Two-electron density-matrix bounds for OBNO, (6e, 5o)

The model geometry is planar Cs, with these bond lengths in Å: B–O1 1.20; B–N 1.49; N–O2 1.20. Angles: O1–B–N 170°, O2–N–B 118°. Dihedral: O1–B–N–O2 180°. H is the Coulomb Hamiltonian of 6 electrons in the 5 natural orbitals of a ¹A′ CASSCF/cc-pVDZ solution, with 11 inner orbitals (11 a′) kept full. This finite model is defined by its integrals in double precision, and its lower bounds say nothing about the continuum.

Orbitals (Cs labels; main atomic weights):
1 (a′): mixed; O2 2s 34%, N 2s 31%, O2 2p 18%
2 (a″): π(B–O1); O1 2p 71%, B 2p 27%
3 (a″): π(N–O2); O2 2p 54%, N 2p 43%
4 (a″): π*(N–O2); N 2p 49%, O2 2p 44%
5 (a″): π*(B–O1, B–N); B 2p 62%, O1 2p 22%, non-valence 10%

The determinant Φ with occupations |22200⟩ lies at −228.8110 hartree. E is H's lowest singlet eigenvalue, in millihartree (mEh) from there, and −E will be called the correlation energy. How closely does each positivity condition bound E, and what does it forbid?

Energy bounds are rounded outwards (lower ones down, upper ones up). The gaps and percentages that follow come from the printed numbers, and are rounded up where marked ≤ and down where marked ≥.

⟨H⟩ is linear in the one- and two-electron density matrices (the moments), so its minimum under conditions that every state obeys is a lower bound, here certified in interval arithmetic. The minimizing moments are called the optimum. With annihilators a, occupations n = a†a and their total N, ⟨B†B⟩ ≥ 0 for any linear combination B of monomials aa (D), a†a† (Q) or a†a (G). For aaa (T1) or a†aa (T2), the three-electron terms cancel in ⟨B†B + BB†⟩ ≥ 0. The moments are spin-invariant, and obey the sum rules ⟨X(N − 6)⟩ = ⟨XS_z⟩ = 0 for X = 1 or a†a. So the 6 electrons form 6 singlet and 9 triplet pairs, and the 4 holes 3 and 3. The 118 distinct moments fill blocks of these sizes.
operators | A′ | A″
D, Q, spin 0 | 11 | 4
D, Q, spin 1 | 6 | 4
G, spin 0 | 17 | 8
G, spin 1 | 17 | 8
T1, spin 1/2 | 16 | 24
T1, spin 3/2 | 6 | 4
T2, spin 1/2 | 49 | 76
T2, spin 3/2 | 22 | 28

H couples Φ by V = 192 mEh to a function with occupations |22020⟩ that lies Δ = 710 above it, so those two alone reach about Δ/2 − √(V² + Δ²/4) = −49. Full CI (30 ¹A′ functions) gives a state Ψ with the leading weights |22200⟩ 0.919, |22020⟩ 0.057, |20202⟩ 0.015, |20211⟩ 0.0036, |02220⟩ 0.0024, |20022⟩ 0.0011 and occupations 1.995, 1.959, 1.881, 0.126, 0.039. Ψ proves E ≤ −78.0615 and is numerically exact, so a lower bound's gap to that is its own slack. Among cheaper upper bounds, CISD (18 functions) gives −75.7 and CISDT (26 functions) gives −75.8.

In the ladder, Pauli caps each spin orbital at one electron. An eigenvalue is the least value of a condition's mean square over B with coefficients of norm 1, and the last column has those below −10⁻⁵ of the next two conditions, at each optimum.
conditions | E ≥ | gap | gap over −E | seconds | eigenvalues
D | −2217 | 2138.9385 | 2740% | 0.02 | Q −2.0, G −6.0
D+Pauli | −1370 | 1291.9385 | 1655% | 0.02 | Q −1.0, G −3.7
DQ | −90.08 | 12.0185 | 15% | 0.03 | G −0.14, T1 −0.067
DG | −83.76 | 5.6985 | 7.3% | 0.04 | Q −0.042, T1 −0.029
DQG | −78.382 | 0.3205 | 0.41% | 0.06 | T1 −0.0014, T2 −0.0025
DQG+T1 | −78.1073 | 0.0458 | 0.059% | 0.08 | T2 −0.00025
DQG+T2 | −78.0616 | 0.0001 | ≤ 0.00013% | 0.2 | –
DQG+T1+T2 | −78.0616 | 0.0001 | ≤ 0.00013% | 0.3 | –

D alone lets orbital 1 [mixed] hold 3.00 electrons, and Pauli closes 40% of the D gap.

The D+Pauli optimum violates Q, for example on orbital 1 [mixed]. For B = a†₁↑a†₁↓, B†B = (1−n₁↑)(1−n₁↓) = 1 − n₁↑ − n₁↓ + n₁↑n₁↓ has the mean 0.003 in Ψ, but −0.987 in that optimum. In all, Q closes 99.1% of the D+Pauli gap. Imposing this inequality alone gives E ≥ −1220, or 12% of the gain from Q.

The DQ optimum violates G, for example on orbitals 2 [π(B–O1)], 3 [π(N–O2)], 4 [π*(N–O2)] and 5 [π*(B–O1, B–N)]. Take B₁ = a†₄↑a₃↑, B₂ = a†₃↓a₄↓ and B₃ = a†₂↑a₅↑.
rounded mean of | Ψ | DQ
B₁†B₁ = n₃↑(1−n₄↑) = n₃↑ − n₃↑n₄↑ | 0.936 | 0.945
B₂†B₂ = (1−n₃↓)n₄↓ = n₄↓ − n₃↓n₄↓ | 0.058 | 0.052
B₃†B₃ = (1−n₂↑)n₅↑ = n₅↑ − n₂↑n₅↑ | 0.018 | 0.022
B₁†B₂ = a†₃↑a₄↑a†₃↓a₄↓ = a†₃↑a†₃↓a₄↓a₄↑ | −0.232 | −0.233
B₁†B₃ = a†₃↑a₄↑a†₂↑a₅↑ = −a†₂↑a†₃↑a₅↑a₄↑ | 0.008 | 0.140
B₂†B₃ = a†₄↓a₃↓a†₂↑a₅↑ = −a†₂↑a†₄↓a₅↑a₃↓ | −0.003 | 0.002
For B = B₁ + 2B₂ − 2B₃, the last column gives ⟨B†B⟩ = 0.945 + 4×0.052 + 4×0.022 − 4×0.233 − 4×0.140 − 8×0.002 = −0.267, against 0.304 in Ψ. In all, G closes 97% of the DQ gap. Imposing this 3×3 block alone gives E ≥ −84.87, or 45% of the gain from G. All of G on these 4 orbitals gives E ≥ −79.022, or 95% of that gain.

The DG optimum violates Q, for example on orbitals 1 [mixed] and 4 [π*(N–O2)]. Take B₁ = a†₄↑a†₄↓ and B₂ = a†₁↑a†₁↓.
rounded mean of | Ψ | DG
B₁†B₁ = (1−n₄↑)(1−n₄↓) = 1 − n₄↑ − n₄↓ + n₄↑n₄↓ | 0.934 | 0.925
B₂†B₂ = (1−n₁↑)(1−n₁↓) = 1 − n₁↑ − n₁↓ + n₁↑n₁↓ | 0.003 | −0.004
B₁†B₂ = a₄↓a₄↑a†₁↑a†₁↓ = a†₁↑a†₁↓a₄↓a₄↑ | −0.047 | −0.098
The last column's −0.004 for B₂ is already impossible, and the cross term makes it worse. For B = B₁ + 6B₂, ⟨B†B⟩ = 0.925 − 36×0.004 − 12×0.098 = −0.395, against 0.478 in Ψ. In all, Q closes 94% of the DG gap. Imposing this 2×2 block alone gives E ≥ −82.68, or 20% of the gain from Q. All of Q on these 2 orbitals gives E ≥ −82.03, or 32% of that gain.

The DQG optimum violates T1, for example on orbitals 2 [π(B–O1)], 3 [π(N–O2)], 4 [π*(N–O2)] and 5 [π*(B–O1, B–N)]. Take B₁ = a₅↓a₄↑a₂↑ and B₂ = a₅↑a₄↑a₃↓ (braces are anticommutators).
rounded mean of | Ψ | DQG
{B₁†, B₁} = n₂↑n₄↑n₅↓ + (1−n₂↑)(1−n₄↑)(1−n₅↓) = 1 − n₂↑ − n₄↑ − n₅↓ + n₂↑n₄↑ + n₂↑n₅↓ + n₄↑n₅↓ | 0.0025 | 0.0022
{B₂†, B₂} = n₃↓n₄↑n₅↑ + (1−n₃↓)(1−n₄↑)(1−n₅↑) | 0.0002 | 0.0000
{B₁†, B₂} = [n₄↑ + (1−n₄↑)]a†₂↑a†₅↓a₅↑a₃↓ = a†₂↑a†₅↓a₅↑a₃↓ | −0.0005 | −0.0010
In the last column B₂ has a mean square of about zero, which by Cauchy–Schwarz leaves no room for such a cross term. For B = B₁ + 2B₂, ⟨B†B + BB†⟩ = 0.0022 + 4×0.0000 − 4×0.0010 = −0.0018, against 0.0013 in Ψ. In all, T1 closes 86% of the DQG gap. Imposing this 2×2 block alone gives E ≥ −78.375, or 2.5% of the gain from T1. All of T1 on these 4 orbitals gives E ≥ −78.1371, or 89% of that gain.

The DQG optimum violates T2, for example on orbitals 2 [π(B–O1)], 3 [π(N–O2)], 4 [π*(N–O2)] and 5 [π*(B–O1, B–N)]. Take B₁ = a†₂↓a₅↑a₃↑ and B₂ = a†₅↓a₅↑a₄↑.
rounded mean of | Ψ | DQG
{B₁†, B₁} = (1−n₂↓)n₃↑n₅↑ + n₂↓(1−n₃↑)(1−n₅↑) = n₂↓ − n₂↓n₃↑ − n₂↓n₅↑ + n₃↑n₅↑ | 0.0737 | 0.0733
{B₂†, B₂} = n₄↑n₅↑(1−n₅↓) + (1−n₄↑)(1−n₅↑)n₅↓ | 0.0001 | −0.0001
{B₁†, B₂} = [n₅↑ + (1−n₅↑)]a†₃↑a†₅↓a₄↑a₂↓ = a†₃↑a†₅↓a₄↑a₂↓ | 0.0028 | 0.0053
The last column's −0.0001 for B₂ is already impossible, and the cross term makes it worse. For B = B₁ − 9B₂, ⟨B†B + BB†⟩ = 0.0733 − 81×0.0001 − 18×0.0053 = −0.0302, against 0.0314 in Ψ. In all, T2 closes 99.97% of the DQG gap. Imposing this 2×2 block alone gives E ≥ −78.288, or 29% of the gain from T2. All of T2 on these 4 orbitals gives E ≥ −78.0700, or 97% of that gain.

The DQG+T1 optimum violates T2, for example on orbitals 1 [mixed], 4 [π*(N–O2)] and 5 [π*(B–O1, B–N)]. Take B₁ = a†₁↓a₅↑a₁↑ and B₂ = a†₁↓a₄↑a₁↑.
rounded mean of | Ψ | DQG+T1
{B₁†, B₁} = n₁↑(1−n₁↓)n₅↑ + (1−n₁↑)n₁↓(1−n₅↑) = n₁↓ − n₁↑n₁↓ + n₁↑n₅↑ − n₁↓n₅↑ | 0.000000 | 0.000002
{B₂†, B₂} = n₁↑(1−n₁↓)n₄↑ + (1−n₁↑)n₁↓(1−n₄↑) | 0.000000 | −0.000003
{B₁†, B₂} = [n₁↑(1−n₁↓) − (1−n₁↑)n₁↓]a†₅↑a₄↑ = (n₁↑ − n₁↓)a†₅↑a₄↑ | 0.000000 | −0.000011
The last column's −0.000003 for B₂ is already impossible, and the cross term makes it worse. For B = B₁ + B₂, ⟨B†B + BB†⟩ = 0.000002 − 0.000003 − 2×0.000011 = −0.000023, against 0.000000 in Ψ. In all, T2 closes 99.8% of the DQG+T1 gap. Imposing this 2×2 block alone gives E ≥ −78.1055, or 3.9% of the gain from T2. All of T2 on these 3 orbitals gives E ≥ −78.1052, or 4.6% of that gain.

The optima's moments, here and above, are uncertified. In this selection, n with no arrow counts both spins.
rounded mean of | Ψ | DQG+T1+T2 | DQG+T1 | DQG | DQ
n₁ | 1.995 | 1.995 | 1.995 | 1.995 | 1.994
n₂ | 1.959 | 1.959 | 1.959 | 1.959 | 1.956
n₃ | 1.881 | 1.881 | 1.881 | 1.881 | 1.896
n₄ | 0.126 | 0.126 | 0.127 | 0.127 | 0.110
n₅ | 0.039 | 0.039 | 0.039 | 0.039 | 0.044
a†₄↑a†₄↓a₃↓a₃↑ | −0.232 | −0.232 | −0.232 | −0.233 | −0.233
a†₅↑a†₅↓a₂↓a₂↑ | −0.125 | −0.125 | −0.125 | −0.127 | −0.163
a†₄↑a†₄↓a₁↓a₁↑ | −0.047 | −0.047 | −0.047 | −0.047 | −0.061

So −78.0616 ≤ E ≤ −78.0615. CISD provably holds at least 75.7/78.382 ≥ 96.5% of the correlation energy by DQG, and 75.7/78.0616 ≥ 96.9% by DQG+T1+T2.